An exciton moving across a magnetic field

An electron and a hole with mass ratio m_h/m_e = 7 have pseudomomentum K = 0.5 across a field B = 1, which puts their guiding centres K/B = 0.5 apart. In units with reduced mass and Coulomb coupling 1, their relative motion has H = ½(p + A)² + (7/128)(x − 0.5)² + (7/128)y² − 1/r, with A = (−0.375y, 0.375x, 0). Enclose E, the lowest level with odd parity under z → −z, in the 3D continuum.

Bounds, including intermediate ones, are rounded outwards (lower ones down, upper ones up). Gaps and percentages come from the printed numbers.

Expanded, H = H₀ − 1/r with H₀ = ½p² + 0.125ρ² − (7/128)x + 0.375L_z + 7/512, where ρ² = x² + y². Its normal modes have Ω⁴ − 0.78125Ω² + 0.01196 = 0, or Ω = 0.125 and 0.875, and motion along z is free. So its spectrum in the sector starts at E₀ = 0.5.

By the diamagnetic inequality in the half-space z > 0, 0.27(p + A)² − 1/r ≥ −0.125/0.54. The rest of H is at least 0.2829, so E ≥ 0.0514. Giving 0.18p² to the attraction puts its level n = 2 at −0.125/0.36. Then H₀ − 0.18p² has Ω⁴ − 0.60125Ω² + 3.754e-4 = 0, or Ω = 0.025 and 0.775; and a classical minimum of −0.03572, so it's at least 0.3642. Together, E ≥ 0.0169. From above, the trial function r e^(−λr) with nℓ, m = 2p, 0 has ⟨H⟩ = 0.5λ² − 0.5λ + 7/512 + 0.375/λ², and λ = 1.1 gives E ≤ 0.3786.

To prove E ≥ ε, show that H − ε has no negative eigenvalue. For a share t of the kinetic energy, write H − ε = [t(p² + λ²)/2 − 1/r] + W. The bracket is diagonal in the Sturmians, which are Coulomb functions with the common exponent λ and ⟨1/r⟩ = 1. Its entries are tλn − 1, with n = radial nodes + ℓ + 1, so only the first few are negative. If W ≥ 0, then W ≥ WP(PWP)⁻¹PW for any projector P (Aronszajn), and with P on a few Sturmians that leaves a finite matrix. For one function φ, with w = ⟨s, Wφ⟩ on each Sturmian s, the determinant changes sign, so that one negative eigenvalue is lifted, if ⟨φ, Wφ⟩ + Σw²/(tλn − 1) < 0. Sturmians left out of a table have w = 0.

Take t = 0.32, λ = 1.2 and ε = 0.158. Then H₀ − 0.16p² has Ω⁴ − 0.62125Ω² + 8.629e-4 = 0, or Ω = 0.03731 and 0.7873; and a classical minimum of −0.02094, so it's at least 0.39136. That is at least ε + tλ²/2 = 0.3884, so W ≥ 0. For the single Sturmian φ with nℓ, m = 2p, 0, which L_z annihilates,
  Wφ = [1.632/r − 0.864328125 + 0.125ρ² − (7/128)x]φ.
The table has each operator's element between s and φ at λ = 1. By scaling, w is their sum with the weights −0.864328125/1.2 ≈ −0.72027, 0.125/1.2³ ≈ 0.072338 and −0.0546875/1.2² ≈ −0.037977, plus 1.632 for s = φ.
s (nℓ, m) | overlap | ρ² | x | w | tλn − 1 | w²/(tλn − 1)
2p, 0 | 2 | 6 | 0 | 0.6255 | −0.232 | −1.686
3p, 0 | −1 | −9 | 0 | 0.06923 | 0.152 | 0.03153
3d, 1 | 0 | 0 | −3√2/2 | 0.08056 | 0.152 | 0.04270
3d, −1 | 0 | 0 | 3√2/2 | −0.08056 | 0.152 | 0.04270
4p, 0 | 0 | 9√10/5 | 0 | 0.4118 | 0.536 | 0.3164
4d, 1 | 0 | 0 | √3/2 | −0.03289 | 0.536 | 0.0020
4d, −1 | 0 | 0 | −√3/2 | 0.03289 | 0.536 | 0.0020
4f, 0 | 0 | −12√10/5 | 0 | −0.5490 | 0.536 | 0.5623
5p, 0 | 0 | −3√5/5 | 0 | −0.09705 | 0.92 | 0.01024
5f, 0 | 0 | 6√5/5 | 0 | 0.1941 | 0.92 | 0.04095
The last column and ⟨φ, Wφ⟩ = 0.6255 add up to −0.0097 < 0. That lifts the bracket's only negative entry, so E ≥ 0.158.

Now P takes all Sturmians with n ≤ N. The upper bound is Rayleigh–Ritz's in the same shells, with its own λ, and both are checked in interval arithmetic.
N | functions | λ | t | lower | upper | gap/binding | seconds, given λ
2 | 1 | 1.2 | 0.32 | 0.159 | 0.38 | 0.87 | 0.01
3 | 4 | 1.6 | 0.21 | 0.168 | 0.342 | 0.68 | 0.02
4 | 10 | 1.2 | 0.28 | 0.198 | 0.275 | 0.30 | 0.02
6 | 35 | 1.5 | 0.188 | 0.232 | 0.2532 | 0.083 | 0.03
8 | 84 | 1.5 | 0.18 | 0.2402 | 0.2470 | 0.027 | 0.04
11 | 220 | 1.5 | 0.18 | 0.24393 | 0.24526 | 0.0052 | 0.2
15 | 560 | 2 | 0.11 | 0.24466 | 0.24483 | 6.7e-4 | 1
The binding energy obeys 0.25517 ≤ E₀ − E ≤ 0.25534, and relative gaps use its lower end. The earlier lower bounds fall short of the best upper one by 76% (diamagnetic inequality), 89% (shared kinetic energy) and 34% (one-function projection).

Keeping only the lowest angular momenta, at N = 11 and the same λ, with t searched afresh:
max ℓ | its weight in ψ at N = 15 (uncertified) | lower | upper
1 | 0.8103 | 0.170 | 0.340
2 | 0.0301 | 0.182 | 0.331
3 | 0.1235 | 0.222 | 0.268
4 | 0.0086 | 0.223 | 0.265
5 | 0.0203 | 0.2374 | 0.2513

The best Ritz function's moments (uncertified), with the first trial's in brackets, are ⟨1/r⟩ ≈ 0.407 (0.550), ⟨x²⟩ ≈ 1.01 (1.24), ⟨y²⟩ ≈ 0.895 (1.24), ⟨z²⟩ ≈ 8.84 (3.72), ⟨x⟩ ≈ 0.327 (0) and ⟨L_z⟩ ≈ −0.0406 (0).

Other levels, bounded the same way:
sector | level | lower | upper | level − E ≥ | ≤
even in z | 1 | −0.31970 | −0.31966 | −0.56453 | −0.56432

Varying m_h/m_e, which leaves E₀ the same:
m_h/m_e | binding at least | at most
1.25 | 0.25385 | 0.25430
2 | 0.25399 | 0.25445
5 | 0.25468 | 0.25514
7 | 0.25517 | 0.25534